Handy–Bessis bounds for the potential −0.5/r − r² + 0.5r⁴ (three dimensions, ℓ = 3)

A particle in three dimensions has H = p² + V(r), with V = −0.5/r − r² + 0.5r⁴ and ħ = 2m = 1. Its angular momentum is ℓ = 3. Bound the lowest level of this sector, E₀.

Bounds, including derived ones, are rounded outwards (lower ones down, upper ones up). Widths and widening factors come from the printed numbers.

The reduced radial function u obeys −u″ + Uu = Eu, with U = 12r⁻² − 0.5r⁻¹ − r² + 0.5r⁴, and vanishes at the origin like r⁴. The lowest state has no node, so μₜ = ∫rᵗ Gu dr, with G = r⁴, are the moments of a positive measure. For a test function Gh, (H − E)Gh = GR with
  R = −h″ − 8r⁻¹h′ + (0.5r⁴ − r² − 0.5r⁻¹ − E)h.
At E = E₀, ∫GRu dr = 0. Taking h = rᵗ gives
  0.5μₜ₊₄ − μₜ₊₂ − Eμₜ − 0.5μₜ₋₁ − t(t + 7)μₜ₋₂ = 0
With μ₀ = 1, in terms of E, μ₁, μ₋₁, μ₂ and μ₃,
  μ₄ = 2E + μ₋₁ + 2μ₂
  μ₅ = 1 + 2Eμ₁ + 16μ₋₁ + 2μ₃
  μ₆ = 36 + 4E + μ₁ + 2μ₋₁ + 4μ₂ + 2Eμ₂
  μ₇ = 2 + 60μ₁ + 4Eμ₁ + 32μ₋₁ + μ₂ + 4μ₃ + 2Eμ₃

Their Hankel matrix must be positive, also when weighted by r⁻¹. For instance,
  μ₂μ₄ − μ₃² = 2Eμ₂ + 2μ₂² + μ₂μ₋₁ − μ₃² ≥ 0
  μ₃μ₅ − μ₄² = −4E² − 8Eμ₂ + μ₃ − 4Eμ₋₁ + 2Eμ₁μ₃ − 4μ₂² − 4μ₂μ₋₁ + 2μ₃² + 16μ₃μ₋₁ − μ₋₁² ≥ 0
Where that fails, some h has R > 0, which the integral above forbids at E₀. At E = 6.5,
  h = r² − 5.2r + 7
  h′ = 2r − 5.2
  h″ = 2
  R = 0.5r⁶ − 2.6r⁵ + 2.5r⁴ + 5.2r³ − 13.5r² + 33.3r − 60.9 + 38.1r⁻¹
R is positive for r > 0, with minimum 0.13 at r ≈ 1.39. As h > 0 too, the local energy E + R/h exceeds E, and E₀ > 6.5 (Barta).
At E = 9,
  h = r⁶ − 16r⁵ + 103.4r⁴ − 340r³ + 580.8r² − 449.6r + 85.28
  h′ = 6r⁵ − 80r⁴ + 413.6r³ − 1020r² + 1161.6r − 449.6
  h″ = 30r⁴ − 320r³ + 1240.8r² − 2040r + 1161.6
  R = 0.5r¹⁰ − 8r⁹ + 50.7r⁸ − 154r⁷ + 178r⁶ + 258.7r⁵ − 1538.76r⁴ + 4417.9r³ − 9692.08r² + 13956r − 10997.12 + 3554.16r⁻¹
R is positive for r > 0, with minimum 0.20 at r ≈ 2.11. Here h changes sign at r ≈ 0.270 and 2.85. Kept only where h < 0, so that hR < 0, the test function is a trial state of energy below E, so E₀ < 9.
The table has the best bounds found as more moments are used, each with an exactly checked h. Diagonalization guides the search for E. The interval's width is relative to the first excitation energy in this sector, E₁ − E₀ ≈ 7.84.

moments up to | matrix size | E₀ | width | seconds
r⁴ | 3 | none | — | 0.02
r⁶ | 4 | ≥ 6.6 | — | 0.02
r⁸ | 5 | [8.1, 12.7] | 0.59 | 0.04
r¹⁰ | 6 | [8.45, 8.94] | 0.063 | 0.05
r¹² | 7 | [8.764, 8.89] | 0.016 | 0.05
r¹⁴ | 8 | [8.766, 8.7921] | 0.0033 | 0.06
r¹⁶ | 9 | [8.7867, 8.7921] | 6.9×10⁻⁴ | 0.08
r²⁰ | 11 | [8.78763, 8.78785] | 2.8×10⁻⁵ | 0.1
r²⁴ | 13 | [8.7876843, 8.787693] | 1.1×10⁻⁶ | 0.2
r²⁸ | 15 | [8.78768693, 8.78768723] | 3.8×10⁻⁸ | 0.2

With moments up to r¹⁰: leaving out the matrix weighted by r⁻¹ widens the interval to [4.8, 17.6], by a factor of 26. Any positive factor may multiply both the measure and the test function, which changes the recursion. With moments up to r¹⁰, and factors scaled to the diagonalized state's size:

factor | E₀ | width
exp(−r) | [8.71, 9.18] | 0.060
exp(−3r) | [8.59, 9.01] | 0.054
exp(−7r) | [8.49, 10.9] | 0.31
exp(−0.3r²) | [8.762, 8.90] | 0.018
exp(−0.8r²) | [8.781, 8.818] | 0.0047
exp(−2r²) | [−26.1, 10.3] | 4.6

With the factor exp(−0.8r²),
  R = −h″ + (3.2r − 8r⁻¹)h′ + (0.5r⁴ − 3.56r² + 14.4 − 0.5r⁻¹ − E)h
  0.5μₜ₊₄ − 3.56μₜ₊₂ + [1.6(2t + 9) − E]μₜ − 0.5μₜ₋₁ − t(t + 7)μₜ₋₂ = 0
At E = 8.6,
  h = r⁴ − 9r³ + 25r² − 24r + 17.6
  h′ = 4r³ − 27r² + 50r − 24
  h″ = 12r² − 54r + 50
  R = 0.5r⁸ − 4.5r⁷ + 8.94r⁶ + 20.04r⁵ − 61.6r⁴ − 53.66r³ + 202.844r² + 41.5r − 335.92 + 183.2r⁻¹
R is positive for r > 0, with minimum 0.26 at r ≈ 1.90. Also h > 0, so E₀ > 8.6.
At E = 8.9,
  h = r⁴ − r³ − 4.2r² − 0.3r − 13
  h′ = 4r³ − 3r² − 8.4r − 0.3
  h″ = 12r² − 6r − 8.4
  R = 0.5r⁸ − 0.5r⁷ − 5.66r⁶ + 3.41r⁵ + 26.752r⁴ − 14.532r³ − 47.2r² + 29.49r + 4.25 + 8.9r⁻¹
R is positive for r > 0, with minimum 0.11 at r ≈ 1.41. Here h changes sign at r ≈ 2.96, so E₀ < 8.9.

moments up to | E₀ with this factor | width | seconds
r⁴ | none | — | 0.02
r⁶ | [8.0, 9.5] | 0.19 | 0.04
r⁸ | [8.64, 8.88] | 0.031 | 0.04
r¹⁰ | [8.781, 8.818] | 0.0047 | 0.05
r¹² | [8.7833, 8.7883] | 6.4×10⁻⁴ | 0.07
r¹⁴ | [8.78753, 8.7883] | 9.8×10⁻⁵ | 0.08
r¹⁶ | [8.787643, 8.787729] | 1.1×10⁻⁵ | 0.1
r²⁰ | [8.78768676, 8.7876885] | 2.2×10⁻⁷ | 0.1

Together, these bounds put E₀ in [8.78768693, 8.78768723].

Perturbation theory about the Coulomb potential −24/r, whose lowest state is r⁴ exp(−3r), multiplies that state by 1 + h₁ + h₂ + …, with
  h₁ = (6345r − 250r² − 100r³ − 90r⁴ − 36r⁵)/2160
  h₂ = (2460116575r² − 203699300r³ − 67391100r⁴ − 56391300r⁵ − 17579520r⁶ + 4600800r⁷ + 1530900r⁸ + 483840r⁹ + 81648r¹⁰)/587865600
Its partial sums, of the terms as rounded, compare with the best bounds on E₀ as follows.

order | energy term | sum | (sum − nearer bound)/(E₁ − E₀)
0 and 1 | 257/24 ≈ 10.71 | 10.71 | 0.25
2 | ≈ −6.30 | 4.41 | −0.56
3 | ≈ 61.30 | 65.71 | 7.3
4 | ≈ −1855.14 | −1789.43 | −230

Let E* be the lowest level for ℓ = 4. With test functions r⁵ exp(−0.8r²) h,
  R = −h″ + (3.2r − 10r⁻¹)h′ + (0.5r⁴ − 3.56r² + 17.6 − 0.5r⁻¹ − E)h
  0.5μₜ₊₄ − 3.56μₜ₊₂ + [1.6(2t + 11) − E]μₜ − 0.5μₜ₋₁ − t(t + 9)μₜ₋₂ = 0
  μ₄ = −35.2 + 2E + μ₋₁ + 7.12μ₂
  μ₅ = 1 − 41.6μ₁ + 2Eμ₁ + 20μ₋₁ + 7.12μ₃
  μ₆ = (−129140 + 8900E + 625μ₁ + 4450μ₋₁ + 1684μ₂ + 1250Eμ₂)/625
At E = 11.75,
  h = r⁴ − 8.4r³ + 23r² − 24.5r + 15.7
  h′ = 4r³ − 25.2r² + 46r − 24.5
  h″ = 12r² − 50.4r + 46
  R = 0.5r⁸ − 4.2r⁷ + 7.94r⁶ + 17.654r⁵ − 55.38r⁴ − 43.06r³ + 178.058r² + 69.175r − 401.905 + 237.15r⁻¹
R is positive for r > 0, with minimum 0.18 at r ≈ 1.98. Also h > 0, so E* > 11.75.
At E = 12.4,
  h = r² − 3.6r + 1.4
  h′ = 2r − 3.6
  h″ = 2
  R = 0.5r⁶ − 1.8r⁵ − 2.86r⁴ + 12.816r³ + 6.616r² − 30.74r − 12.92 + 35.3r⁻¹
R is positive for r > 0, with minimum 0.15 at r ≈ 1.56. Here h changes sign at r ≈ 0.444 and 3.16, so E* < 12.4.
Moments up to r²⁰ put E* in [11.8870951, 11.8870967], and E* − E₀ in [3.09940787, 3.09940977].